Model of an ion on sidebands of two modes with a Kerr term: bounds on ⟨a†a⟩

A doublet (σz = ±1, σ₊ = σ₋† = |↑⟩⟨↓|) couples to untruncated oscillators a and b. In units of a's quantum,
H = a†a + 0.75b†b + 1.5σz + 0.05a†²a² + 0.4(a²σ₊ + a†²σ₋) + (b†σ₊ + bσ₋).
Enclose ⟨a†a⟩ in the lowest of the states that H connects to |0,0,↓⟩ (no quanta in a, none in b).

Bounds are rounded outwards (lower ones down, upper ones up), and pivots are rounded down. Widths come from the printed numbers.

a²σ₊ annihilates |0,0,↓⟩, and b†σ₊ and a†²σ₋ alternately generate |0,0,↓⟩, |0,1,↑⟩, |2,1,↓⟩, |2,2,↑⟩, |4,2,↓⟩, …. In this chain d(n) = ⟨n|H|n⟩ and β(n) = ⟨n−1|H|n⟩², counting sites from 0.
|2j,j,↓⟩: d(2j) = 2j + 0.75j − 1.5 + 0.05(2j)(2j−1) = 0.2j² + 2.65j − 1.5, β(2j) = 0.16(2j)(2j−1).
|2j,j+1,↑⟩: d(2j+1) = 2j + 0.75(j+1) + 1.5 + 0.05(2j)(2j−1) = 0.2j² + 2.65j + 2.25, β(2j+1) = j+1.
Thus d = −1.5, 2.25, 1.35, 5.1, 4.6, 8.35, 8.25, 12, … and β = 0, 1, 0.32, 2, 1.92, 3, 4.8, 4, ….

The lowest state is a trial state for H + εa†a, whose lowest level therefore obeys E(ε) ≤ E(0) + ε⟨a†a⟩. So E(0) is needed from above, and E(±ε) from below. The state ψ = (100, −26, 5, −1) has Σψ² = 10702 and Σdψ² = −15000 + 1521 + 33.75 + 5.1 = −13440.15, and the links subtract 2(2600√1 + 130√0.32 + 5√2) ≥ 5361.2, so ⟨H⟩ ≤ (−13440.15 − 5361.2)/10702 ≤ −1.7568. Its own value of a†a, (50 + 2)/10702 ≈ 0.00486, is no bound.

For ε = 0.05, d(2j) = 0.2j² + 2.75j − 1.5 and d(2j+1) = 0.2j² + 2.75j + 2.25. For any weight q > 0, a link can lower the energy by at most qψ(n)² + (β/q)ψ(n−1)², by a completed square. So H ≥ diag R, with R(n) = d(n) − q(n) − β(n+1)/q(n+1) and q(0) = 0. The weights q(2j) = 1.25(2j) and q(2j+1) = 2.5(j+1) give
R(2j) = 0.2j² + 2.75j − 1.5 − 1.25(2j) − 0.4 = 0.2j² + 0.25j − 1.9,
R(2j+1) = 0.2j² + 2.75j + 2.25 − 2.5(j+1) − 0.128(2j+1) = 0.2j² − 0.006j − 0.378.
Beyond site 3, R(n) ≥ R(4) = −0.6 ≥ x = −1.7568, so there the pivots of H − x, eliminated inwards by p(n) = d(n) − x − β(n+1)/p(n+1), are at least q(n). From q(4) = 5, rounding down:
p(3): 6.9568 − 1.92/5 → 6.5728
p(2): 3.2068 − 2/6.5728 → 2.9025
p(1): 4.0068 − 0.32/2.9025 → 3.8965
p(0): 0.2568 − 1/3.8965 → 0.0001
All are positive, so E(0.05) ≥ −1.7568.

For ε = −0.05, d(2j) = 0.2j² + 2.55j − 1.5 and d(2j+1) = 0.2j² + 2.55j + 2.25. The same q gives R(2j) = 0.2j² + 0.05j − 1.9 and R(2j+1) = 0.2j² − 0.206j − 0.378. Beyond site 3, R(n) ≥ R(4) = −1 ≥ x = −1.7573, and from q(4) = 5:
p(3): 6.7573 − 1.92/5 → 6.3733
p(2): 3.0073 − 2/6.3733 → 2.6934
p(1): 4.0073 − 0.32/2.6934 → 3.8884
p(0): 0.2573 − 1/3.8884 → 0.0001
So E(−0.05) ≥ −1.7573.

Hence ⟨a†a⟩ ≥ (−1.7568 + 1.7568)/0.05 = 0 (which is trivial) and ⟨a†a⟩ ≤ (−1.7568 + 1.7573)/0.05 = 0.01. With more digits in the energies, and ⟨a†a⟩ ≈ 0.00530 as the scale:
last site kept | ε | lower | upper | width/⟨a†a⟩
1 | ±0.1 | −0.08 | 0.08 | 30
1 | ±0.01 | −0.78 | 0.78 | 294
1 | ±0.001 | −7.8 | 7.8 | 2943
3 | ±0.1 | 0.0044 | 0.0062 | 0.34
3 | ±0.01 | 0.0009 | 0.0097 | 1.7
3 | ±0.001 | −0.039 | 0.049 | 17
7 | ±0.1 | 0.00491 | 0.00576 | 0.16
7 | ±0.01 | 0.005256 | 0.005340 | 0.016
7 | ±0.001 | 0.0052934 | 0.0053024 | 0.0017

The curvature −E″(0) ≈ 0.0083 adds about 0.0083|ε| to the width at small ε, while errors in the energies are divided by |ε|. From the row with last site 7 and ε = ±0.001, 0.0052934 ≤ ⟨a†a⟩ ≤ 0.0053024.